Which solvable potential comes closest to a Coulomb-plus-logarithmic potential for bottomonium?

In the continuum in three dimensions, H = −0.2∇² + V(r), in GeV and GeV⁻¹, for two quarks of mass 5, with V(r) = −0.1/r + 0.6 ln r. With n radial nodes, bound the levels (n = 1, ℓ = 2), (n = 0, ℓ = 4), (n = 0, ℓ = 6) and (n = 2, ℓ = 3) by pointwise comparison with solvable potentials. Errors, in brackets, are relative to the kinetic energy.

Bounds are rounded outwards (lower ones down, upper ones up). Errors and the gap come from the printed numbers.

Let U be V plus the centrifugal term. If U − W ≥ c everywhere, min–max puts each level above c plus W's level, and U − W ≤ c puts it below. Each c is proved in interval arithmetic, for rounded parameters. Only some of the forms tried are listed. On each side the last is the best, leaving aside any that barely improves on a simpler one. Errors are measured from the middle of the node count's interval.

For n = 1, ℓ = 2, U = −0.1/r + 0.6 ln r + 1.2/r², and a validated node count gives 1.07234 < E < 1.07235, with a kinetic energy near 0.315.
- The Coulomb form, W = 0.2[s(s − 1)/r² − b/r], has the level 0.2[−b²/(2n + 2s)²]. With s = 3 and b = 10: W = 1.2/r² − 2/r and U − W ≥ 1.2916, tightest at r ≈ 3.2. Adding 0.2[−(10/8)²] ≈ −0.3125 gives E ≥ 0.979 (30%).
- The Pöschl–Teller form, W = 0.2[α²s(s − 1)/sinh²(αr) − α²b(b + 1) sech²(αr)], has the level 0.2[−α²(b − s − 2n)²] if b > s + 2n. With α = 0.25, s = 2.42 and b = 8.21: W = 0.042955/sinh²(0.25r) − 0.94517625 sech²(0.25r) and U − W ≥ 1.2418, tightest at r ≈ 1.5 and 4.9. Adding 0.2[−(0.25·3.79)²] ≈ −0.1796 gives E ≥ 1.062 (3.3%).
- From below, the search found no gain from moving s away from 3 in the Coulomb form.
- The oscillator form, W = 0.2[s(s − 1)/r² + b²r²], has the level 0.2[b(4n + 2s + 1)]. With s = 3 and b = 0.288: W = 1.2/r² + 0.0165888r² and U − W ≤ 0.5453, tightest at r ≈ 4.3. Adding 0.2[0.288·11] ≈ 0.6336 gives E ≤ 1.179 (34%).
- The trigonometric Rosen–Morse form, W = 0.2[s(s − 1)α²/sin²(αr) − bα cot(αr)], has the level 0.2[−b²/(2n + 2s)² + α²(n + s)²] inside a wall at π/α. With α = 0.23, s = 3.77 and b = 10.4: W = 0.110485882/sin²(0.23r) − 0.4784 cot(0.23r) and U − W ≤ 1.07541, tightest at r ≈ 1.6 and 5.0. Adding 0.2[1.0971² − (10.4/9.54)²] ≈ 0.00304 gives E ≤ 1.0785 (2.0%).
- From above, the search found no gain from moving s away from 3 in the oscillator form.
The gap is 5.2%. This is how far the two best curves lie from U:
r | 1.1 | 1.9 | 4.4 | 5.6 | 6.8
probability inside r | 2% | 15% | 50% | 85% | 98%
Pöschl–Teller, below | 0.0395 | 0.0067 | 0.0018 | 0.0047 | 0.0316
trigonometric Rosen–Morse, above | 0.0304 | 0.0032 | 0.0017 | 0.0021 | 0.0213

For n = 0, ℓ = 4, U = −0.1/r + 0.6 ln r + 4/r², and a validated node count gives 1.14407 < E < 1.14408, with a kinetic energy near 0.312.
- Coulomb, with s = 5 and b = 12.5: W = 4/r² − 2.5/r and U − W ≥ 1.4317, tightest at r ≈ 4.0. Adding 0.2[−(12.5/10)²] ≈ −0.3125 gives E ≥ 1.119 (8.0%).
- Pöschl–Teller, with α = 0.19, s = 4.23 and b = 10.1: W = 0.098646138/sinh²(0.19r) − 0.8094342 sech²(0.19r) and U − W ≥ 1.39035, tightest at r ≈ 5.3. Adding 0.2[−(0.19·5.87)²] ≈ −0.24878 gives E ≥ 1.1415 (0.83%).
- Oscillator, with s = 5 and b = 0.282: W = 4/r² + 0.0159048r² and U − W ≤ 0.5584, tightest at r ≈ 4.4. Adding 0.2[0.282·11] ≈ 0.6204 gives E ≤ 1.179 (11%).
- Trigonometric Rosen–Morse, with α = 0.17, s = 6.03 and b = 14.9: W = 0.175312602/sin²(0.17r) − 0.5066 cot(0.17r) and U − W ≤ 1.24036, tightest at r ≈ 3.1. Adding 0.2[1.0251² − (14.9/12.06)²] ≈ −0.09512 gives E ≤ 1.1453 (0.39%).

For n = 0, ℓ = 6, U = −0.1/r + 0.6 ln r + 8.4/r², and a validated node count gives 1.346011 < E < 1.346012, with a kinetic energy near 0.309.
- Coulomb, with s = 7 and b = 17.4: W = 8.4/r² − 3.48/r and U − W ≥ 1.6372, tightest at r ≈ 5.6. Adding 0.2[−(17.4/14)²] ≈ −0.3089 gives E ≥ 1.328 (5.8%).
- Pöschl–Teller, with α = 0.13, s = 5.86 and b = 14.8: W = 0.096261048/sinh²(0.13r) − 0.7903792 sech²(0.13r) and U − W ≥ 1.615158, tightest at r ≈ 4.5 and 7.3. Adding 0.2[−(0.13·8.94)²] ≈ −0.270142 gives E ≥ 1.34501 (0.32%).
- Oscillator, with s = 7 and b = 0.203: W = 8.4/r² + 0.0082418r² and U − W ≤ 0.762, tightest at r ≈ 6.1. Adding 0.2[0.203·15] ≈ 0.6090 gives E ≤ 1.371 (8.1%).
- Trigonometric Rosen–Morse, with α = 0.13, s = 8.24 and b = 19.3: W = 0.201642688/sin²(0.13r) − 0.5018 cot(0.13r) and U − W ≤ 1.391481, tightest at r ≈ 4.1. Adding 0.2[1.0712² − (19.3/16.48)²] ≈ −0.044809 gives E ≤ 1.34668 (0.22%).

For n = 2, ℓ = 3, U = −0.1/r + 0.6 ln r + 2.4/r², and a validated node count gives 1.33642 < E < 1.33643, with a kinetic energy near 0.310.
- Coulomb, with s = 4 and b = 14.9: W = 2.4/r² − 2.98/r and U − W ≥ 1.5411, tightest at r ≈ 4.8. Adding 0.2[−(14.9/12)²] ≈ −0.3083 gives E ≥ 1.232 (34%).
- Pöschl–Teller, with α = 0.17, s = 3.24 and b = 12.5: W = 0.041948928/sinh²(0.17r) − 0.975375 sech²(0.17r) and U − W ≥ 1.4849, tightest at r ≈ 7.5. Adding 0.2[−(0.17·5.26)²] ≈ −0.15992 gives E ≥ 1.324 (4.0%).
- Oscillator, with s = 4 and b = 0.179: W = 2.4/r² + 0.0064082r² and U − W ≤ 0.8394, tightest at r ≈ 6.9. Adding 0.2[0.179·17] ≈ 0.6086 gives E ≤ 1.448 (36%).
- Trigonometric Rosen–Morse, with α = 0.15, s = 5.24 and b = 15.6: W = 0.0999792/sin²(0.15r) − 0.468 cot(0.15r) and U − W ≤ 1.33953, tightest at r ≈ 8.0. Adding 0.2[1.086² − (15.6/14.48)²] ≈ 0.00374 gives E ≤ 1.3433 (2.2%).

By these comparisons, the step from (n = 1, ℓ = 2) up to (n = 0, ℓ = 4) is between 0.063 and 0.084, which proves their order.